Blume–Capel model on the trillium lattice, with J₁, J₂, h and D

The infinite trillium lattice has sites (2,1,−1), (0,0,0), (−1,2,1), (1,−1,2), repeated with periods (4,0,0), (0,4,0) and (0,0,4), with metric R² = x² + y² + z². Each site has a spin S = 0 or ±1, and H = Σ J SᵢSⱼ + Σ D Sᵢ² − Σ h Sᵢ, counting each pair once, with couplings labelled by symmetry class.

class | R² | example | pairs per site
1 | 6 | (2,1,−1) to (0,0,0) | 3
2 | 14 | (0,0,0) to (3,2,1) | 6

Bound the ground-state energy per site, E₀, for (J₁, J₂, h, D) = (4, 1, 34, 8), (−4, 2, 7, 2), (10, 1, 7, 1) and (6, 1, 7, 7).

With spatial averages M = ⟨S⟩, Q = ⟨S²⟩ and C = ⟨SᵢSⱼ⟩, the energy per site is E = 3J₁C₁ + 6J₂C₂ − hM + DQ. An inequality that holds in every state of a small cluster can be averaged over all the cluster's symmetry images. That makes it a linear constraint on these moments in any configuration, periodic or not. Below, a, b, c, … are the values on a cluster's sites, in order, and brackets give the classes of their pairs. Each step adds a constraint that the last optimum violates, and minimizes E again. The steps were picked from a wider search, with the final certificate known.

For (4, 1, 34, 8), E = −34M + 8Q + 12C₁ + 6C₂. Term by term, E ≥ −52 at the moments (M, Q, C₁, C₂) = (1, 0, −1, −1).
On the site a (0,0,0), the integer N = a has ⟨N⟩ = M and ⟨N²⟩ = Q, so N(N−1) ≥ 0 gives L₁ = −M + Q ≥ 0. It was −1 at the last optimum; now linear programming gives E ≥ −44 at (1, 1, −1, −1).
On (2,1,−1), (0,0,0) [in class 1], (a+b−1)(a+b−2) ≥ 0 gives L₂ = 1 − 3M + Q + C₁ ≥ 0. It was −2; now E ≥ −64/3 at (1/3, 1, −1, −1).
On the sites of L₂, (a+b)(a+b−1) ≥ 0 gives L₃ = −M + Q + C₁ ≥ 0. It was −1/3; now E ≥ −21 at (1/2, 1, −1/2, −1).
On (0,0,0), (3,2,1) [in class 2], (a+b−1)(a+b−2) ≥ 0 gives L₄ = 1 − 3M + Q + C₂ ≥ 0. It was −1/2; now E ≥ −18 at (1/2, 1, −1/2, −1/2).
On the sites of L₂, −a − b + ab ≥ −1 in all 3² states, so L₅ = 1 − 2M + C₁ ≥ 0. It was −1/2; now E ≥ −29/2 at (1/4, 3/4, −1/2, −1).
On the equilateral triangle a (−2,1,−1), b (0,0,0), c (−1,2,1) [all pairs in class 1], (a+b+c−1)(a+b+c−2) ≥ 0 gives L₆ = 2 − 9M + 3Q + 6C₁ ≥ 0. It was −1; now E ≥ −40/3 at (1/3, 1, −1/3, −1).
On the tetrahedron a (0,0,0), b (3,2,1), c (1,3,2), d (2,1,3) [bc, bd, cd in class 1; ab, ac, ad in 2], N = a+b+c+d has ⟨N⟩ = 4M and ⟨N²⟩ = 4Q + 6C₁ + 6C₂, so (N−2)(N−3) ≥ 0 gives L₇ = 3 − 10M + 2Q + 3C₁ + 3C₂ ≥ 0. It was −7/3; now E ≥ −32/3 at (2/3, 2/3, 1/3, 4/9).
The certificate is E + 32/3 = 3L₁ + 4L₅ + (1/3)L₆ + 2L₇, in which no term is negative. From above, a search of periodic cells suggests S = 0 where z ≡ 0 mod 3; otherwise S = +1 (12-site cell). Per cell SᵢSⱼ sums to 12 over 36 and 32 over 72 pairs, which matches the optimum, so E₀ = −32/3.
Relative to the ordering energy (a uniformly random configuration’s energy minus this one’s), 16/3 + 32/3 = 16, the gap went 258%, 208%, 67%, 65%, 46%, 24%, 17%, 0, and dropping one constraint reopens it to 1.4% (L₅), 2.1% (L₆) or 17% (L₇). Dropping just L₁ costs nothing. The simpler choice of S = 0 where x ≡ 2 mod 4; otherwise S = +1 (4-site cell) has moments (3/4, 3/4, 1/2, 1/2), so the certificate's nonzero term is L₆ = 1/2, and it lies (1/3)·(1/2) = 1/6 above the lower bound.

For (−4, 2, 7, 2), E = −7M + 2Q − 12C₁ + 12C₂. With L₁ to L₇, E ≥ −73/3 at (1/3, 1, 1, −1).
On the sites of L₄, (a+b)(a+b−1) ≥ 0 gives L₈ = −M + Q + C₂ ≥ 0. It was −1/3; now E ≥ −22 at (0, 1, 1, −1).
On (2,1,−1), (0,0,0), (−1,2,1) [ab, bc in 1; ac in 2], (a−b+c)(a−b+c−1) ≥ 0 gives L₉ = −M + 3Q − 4C₁ + 2C₂ ≥ 0. It was −3; now E ≥ −13 at (0, 1, 1/4, −1).
On (1,3,−2), (0,0,0), (3,2,1) [all pairs in class 2], (a+b+c)(a+b+c−1) ≥ 0 gives L₁₀ = −M + Q + 2C₂ ≥ 0. It was −1; now E ≥ −180/17 at (10/17, 1, 1/2, −7/34).
On the sites of L₄, −a − b + ab ≥ −1 in all 3² states, so L₁₁ = 1 − 2M + C₂ ≥ 0. It was −13/34; now E ≥ −31/3 at (1/3, 1, 1/2, −1/3).
On the tetrahedron a (2,1,−1), b (0,0,0), c (−1,2,1), d (1,−1,2) [ab, bc, bd in 1; ac, ad, cd in 2], N = a−b+c+d has ⟨N⟩ = 2M and ⟨N²⟩ = 4Q − 6C₁ + 6C₂, so N(N−1) ≥ 0 gives L₁₂ = −M + 2Q − 3C₁ + 3C₂ ≥ 0. It was −5/6; now E ≥ −87/11 at (7/11, 1, 8/11, 3/11).
On the tetrahedron a (2,1,−1), b (0,0,0), c (−1,2,1), d (1,−1,2), add these lines, whose means follow the arrows:
  b − (a + c + d) → −2M
  −(ab + bc + bd) → −3C₁
  ac + ad + cd → 3C₂
Over 3⁴ states the least sum is −2, so L₁₃ = 2 − 2M − 3C₁ + 3C₂ ≥ 0. It was −7/11; now E ≥ −6 at (14/23, 16/23, 11/23, 5/23).
The certificate is E + 6 = L₁₂ + 3L₁₃. Take S = −1 where y + z ≡ 0, 1, 7 mod 8; otherwise S = +1 (8-site cell). Per cell SᵢSⱼ sums to 8 over 24 and −16 over 48 pairs, and the moments are (0, 1, 1/3, −1/3), so E₀ = −6.
Relative to the ordering energy, 4/3 + 6 = 22/3, the gap went 250%, 218%, 95%, 63%, 59%, 26%, 0, and dropping one constraint reopens it to 18% (L₁₂) or 26% (L₁₃). The simpler choice of S = +1 everywhere has moments (1, 1, 1, 1), so the certificate's nonzero term is L₁₂ = 1, and it lies 1 above the lower bound.

For (10, 1, 7, 1), E = −7M + Q + 30C₁ + 6C₂. With L₁ to L₁₃, E ≥ −284/9 at (−1/9, 1, −1, −5/9).
On the sites of L₆, ab + ac + bc ≥ −1 in all 3³ states, so L₁₄ = 1 + 3C₁ ≥ 0. It was −2; now E ≥ −224/17 at (5/17, 1, −1/3, −6/17).
On the sites of L₇, N = a+b+c+d has ⟨N⟩ = 4M and ⟨N²⟩ = 4Q + 6C₁ + 6C₂, so N(N−1) ≥ 0 gives L₁₅ = −2M + 2Q + 3C₁ + 3C₂ ≥ 0. It was −11/17; now E ≥ −12 at (1/3, 1, −1/3, −1/9).
On the tetrahedron a (0,0,0), b (3,2,1), c (1,3,2), d (2,1,3), add:
  −(a + b + c + d) → −4M
  bc + bd + cd → 3C₁
  ab + ac + ad → 3C₂
Over 3⁴ states the least sum is −2, so L₁₆ = 2 − 4M + 3C₁ + 3C₂ ≥ 0. It was −2/3; now E ≥ −11 at (1/4, 3/4, −1/3, 0).
The certificate is E + 11 = 8L₁₄ + (1/2)L₁₅ + (3/2)L₁₆. Take S = −1 where z ≡ 1 mod 2; otherwise S = +1 (4-site cell). Per cell SᵢSⱼ sums to −4 over 12 and −8 over 24 pairs, and the moments are (0, 1, −1/3, −1/3), so E₀ = −11.
Relative to the ordering energy, 2/3 + 11 = 35/3, the gap went 176%, 19%, 8.6%, 0, and dropping one constraint reopens it to 134% (L₁₄), 3.6% (L₁₅) or 8.6% (L₁₆).

For (6, 1, 7, 7), E = −7M + 7Q + 18C₁ + 6C₂. With L₁ to L₁₆, E ≥ −3 at (1/6, 1/2, −1/3, 1/9).
On the sites of L₆, (a+b+c)(a+b+c−1) ≥ 0 gives L₁₇ = −M + Q + 2C₁ ≥ 0. It was −1/3; now E ≥ −2 at (1/6, 5/6, −1/3, −1/9).
On a (1,−1,−2), b (−2,1,−1), c (2,1,−1), d (0,0,0), e (−1,−2,1), f (−1,2,1), g (1,−1,2), add:
  −(a + b + c + e + f + g) − 2d → −8M
  4d² + a² + b² + c² + e² + f² + g² → 10Q
  4(ad + bd + cd + de + df + dg) + 2(ac + bf + eg) → 30C₁
  2(ab + ae + be + cf + cg + fg) → 12C₂
Over 3⁷ states the least sum is −4, so L₁₈ = 2 − 4M + 5Q + 15C₁ + 6C₂ ≥ 0. It was −1/6; now E ≥ −15/8 at (3/16, 13/16, −5/16, −5/48).
On the sites of L₁₈, add:
  −2(a + b + c + e + f + g) − 6d → −18M
  8d² + a² + b² + c² + e² + f² + g² → 14Q
  6(ad + bd + cd + de + df + dg) + 3(ac + bf + eg) → 45C₁
  2(ab + ae + be + cf + cg + fg) → 12C₂
Over 3⁷ states the least sum is −7, so L₁₉ = 7 − 18M + 14Q + 45C₁ + 12C₂ ≥ 0. It was −5/16; now E ≥ −90/49 at (1/7, 37/49, −15/49, −5/49).
On a cluster of 9 sites, optimized weights (not listed), checked on all 3⁹ states, give L₂₀ = 11 − 74M + 79Q + 168C₁ + 88C₂ ≥ 0. It was −16/49; now E ≥ −2454/1343 at (185/1343, 1019/1343, −417/1343, −131/1343).
The certificate is E + 2454/1343 = (1821/1343)L₁₇ + (449/1343)L₁₈ + (161/1343)L₁₉ + (39/1343)L₂₀. Take S = −1 where z ≡ 0, 3 mod 7; S = 0 for 4, 6; otherwise S = +1 (28-site cell). Per cell SᵢSⱼ sums to −24 over 84 and −16 over 168 pairs, and the moments are (1/7, 5/7, −2/7, −2/21), so −2454/1343 ≤ E₀ ≤ −12/7. The gap, (449/1343)·(1/7) + (161/1343)·(3/7) + (39/1343)·(10/21) = 1062/9401, comes from L₁₈ = 1/7, L₁₉ = 3/7 and L₂₀ = 10/21. The search did not close it.
Relative to the ordering energy, 14/3 + 12/7 = 134/21, the gap went 20%, 4.5%, 2.5%, 1.9%, 1.8%, and dropping one constraint widens it to 8.3% (L₁₇), 2.6% (L₁₈), 2.4% (L₁₉) or 1.9% (L₂₀). The simpler choice of S = 0 where z ≡ 0, 5, 9, 14 mod 16; S = −1 for 1, 4, 7, 10, 13; otherwise S = +1 (16-site cell) has moments (1/8, 3/4, −5/16, −1/16), so the certificate's nonzero terms are L₁₈ = 3/16, L₁₉ = 7/16 and L₂₀ = 3, and it lies (449/1343)·(3/16) + (161/1343)·(7/16) + (39/1343)·3 = 2173/10744 above the lower bound.

The searches whose results were kept took 1 s.